Error bounds on the C4–C9 π bond order in quinazoline

Quinazoline, C₈H₆N₂, has the SMILES c1ccc2ncncc2c1, whose order numbers its heavy atoms. It is held planar, with these (y, z) in Å: C1 (0.60, −2.14), C2 (−0.82, −2.10), C3 (−1.50, −0.90), C4 (−0.78, 0.32), N5 (−1.45, 1.51), C6 (−0.71, 2.60), N7 (0.65, 2.69), C8 (1.30, 1.54), C9 (0.65, 0.28), C10 (1.33, −0.97). Hydrogens lie on the outer bisectors, with C–H = 1.09 Å. Ĥ is the Coulomb Hamiltonian of 8 of its 10 valence π electrons (60 electrons in all are frozen) in 8 orbitals: π₂² π₃² π₄² π₅² of Hartree–Fock (RHF) in 6-31G, and the lowest 4 of the 5 virtual π combinations closest to the STO-3G space. Its rounded integrals define a finite-basis problem, not the continuum one. Energies are in mEh, with totals counted from E(RHF) = −415.163 Eh. The Fock levels are π₂ −494, π₃ −442 (28% on N5), π₄ −359, π₅ −327 (24% on C3), π₆ 127 (27% on C8), π₇ 174 (23% on C6), π₈ 255 and π₉ 333. Percentages are uncertified weights of orbitals on atoms and, below, of vectors in excitations i → a of the RHF determinant (only the largest are listed).

ψ is the lowest of 1764 ¹A′ states (in Cs), and A is the C4–C9 π bond order, ½(u†v + v†u) summed over spin, for their atomic p_x orbitals u and v. Operators are projected on these states. Atomic orbitals are the valence STO-3G functions, projected on all valence π orbitals, inactive ones included, and Löwdin-orthogonalized. Enclose ⟨A⟩ in ψ from the means E, a and standard deviations σ, Δ of Ĥ, A in trial states φ: configuration interaction with at most a given number of unpaired electrons, the seniority. A sharp floor under the second level may be used. Bounds are rounded outwards. Widths are taken from the printed bounds; other table entries, intermediate steps and diagnostics use unrounded values.

As an exception, ratios quoted in the text come from the printed numbers. Bounds on sin θ are rounded up, and the worst-case cos θ down.

The one-electron matrix of A has the rounded eigenvalues −0.313, 0 (×6), 0.348, and the frozen electrons add 0.303. Filling the unrounded ones from either end with 4 pairs gives A₋ = −0.33 ≤ A ≤ A₊ = 1. Shell by shell, RHF gives 0.3034 (frozen electrons) + 2×0.0381 (π₂) − 2×0.0885 (π₃) + 2×0.1663 (π₄) + 2×0.0151 (π₅) ≈ 0.565. The determinant's Δ² = 2×0.136² (π₄ → π₈) + 2×0.130² (π₃ → π₇) + 2×0.0638² (π₂ → π₈) + 2×0.0499² (π₄ → π₇) + 2×0.0486² (π₅ → π₈) + 2×0.0365² (π₄ → π₆) + … ≈ 0.312², and its σ² = 246² is 9.2% π₄ π₅ → π₆ π₇, 7.0% π₃ π₅ → π₆ π₈ and 5.6% π₃ π₄ → π₇ π₈. The second ¹A′ level (33% π₄ → π₆), rounded down, is β = 166. A verified Cholesky factorization of Ĥ − β plus a rank-one term proves that only ψ lies below it (this step needs the whole matrix, and is not timed below).

Write ψ = φ cos θ + χ sin θ, with χ ⊥ φ. Any admixture of levels above β adds to the spread of φ's energy, so (Temple, Eckart) tan θ ≤ σ/(β − E), which for seniority 0 is 212.3/(166 + 22.7): at worst, sin θ = 0.7475 and cos θ = 0.6642. If B ⪰ 0 has mean b in φ, Cauchy–Schwarz gives ⟨B⟩ ≥ ⟨ψ|B|φ⟩²/b ≥ (b cos θ − Δ sin θ)²/b for a positive bracket (Weinhold). Here a = 0.561 and Δ = 0.3071. For B = A + 0.33 the bracket is 0.891×0.6642 − 0.3071×0.7475 = 0.362, so ⟨A⟩ ≥ −0.33 + 0.362²/0.891 ≈ −0.19. For B = 1 − A the bracket is 0.439×0.6642 − 0.3071×0.7475 = 0.062, which adds next to nothing to A₊.

The same steps for each trial state, with the milliseconds taken to find it, give:
φ | dimension | ms | E | σ | a | Δ | sin θ ≤ | lower | upper
RHF | 1 | <0.1 | 0.0 | 246 | 0.565 | 0.312 | 0.829 | −0.27 | A₊
seniority 0 | 70 | 0.5 | −22.7 | 212 | 0.561 | 0.307 | 0.748 | −0.19 | A₊
seniority 2 | 630 | 35 | −30.6 | 199 | 0.556 | 0.315 | 0.713 | −0.16 | 0.99
seniority 4 | 1470 | 360 | −78.0 | 43.4 | 0.549 | 0.343 | 0.176 | 0.40 | 0.68
seniority 6 | 1750 | 620 | −78.7 | 28.0 | 0.548 | 0.344 | 0.114 | 0.46 | 0.63

Every interval contains the RHF value, 0.565, so the direction of the correlation shift is not decided. The width at seniority 6 is 9.6 times 0.0178, the distance from RHF's 0.5654 to the uncertified true 0.5476.

Diagonalization (uncertified) gives E₀ = −79.11 and ⟨A⟩ = 0.5476, and locates the slack. For some of the trial states, the table compares the bound on sin θ that an exact E₀ would allow with the true value, and then shows what the error χ is made of and how much it changes ⟨A⟩:
φ | E − E₀ | Eckart's √((E − E₀)/(β − E₀)) | true sin θ | χ | unsigned cosine of χ and (A − a)φ | linear term, sin 2θ ⟨χ, Aφ⟩ | ⟨A⟩ − a
seniority 0 | 56 | 0.48 | 0.28 | 93% doubles | 0.013 | −0.0021 | −0.013
seniority 2 | 49 | 0.45 | 0.25 | 93% doubles | 0.0033 | 0.00051 | −0.0085
seniority 4 | 1.1 | 0.069 | 0.028 | 66% quadruples | 0.048 | −0.00092 | −0.0011
seniority 6 | 0.44 | 0.043 | 0.016 | 96% quadruples | 0.021 | −0.00023 | −0.00029

At seniority 2, the bound on sin θ is 2.9 times the truth: it allows for an error only 245 above E₀, while the root-mean-square excitation is 814. For seniority 2, (A − a)φ is 90% singles and χ mainly doubles, and taking the two as parallel overstates the linear term 300-fold.

With seniority 6's sin θ ≤ 0.114, the same quantity at some other places is bounded too:
place | range | RHF | a | Δ | lower | upper
C1–C2 | [−0.79, 1] | 0.54 | 0.53 | 0.440 | 0.41 | 0.64
C2–C3 | [−0.75, 1] | 0.77 | 0.73 | 0.378 | 0.62 | 0.82
C3–C4 | [−0.52, 0.97] | 0.52 | 0.51 | 0.378 | 0.40 | 0.60
C4–N5 | [−0.43, 0.99] | 0.52 | 0.51 | 0.364 | 0.42 | 0.60
N5–C6 | [−0.58, 1] | 0.76 | 0.73 | 0.353 | 0.63 | 0.81
C6–N7 | [−0.62, 1] | 0.55 | 0.54 | 0.408 | 0.43 | 0.64
N7–C8 | [−0.62, 1] | 0.75 | 0.72 | 0.359 | 0.62 | 0.80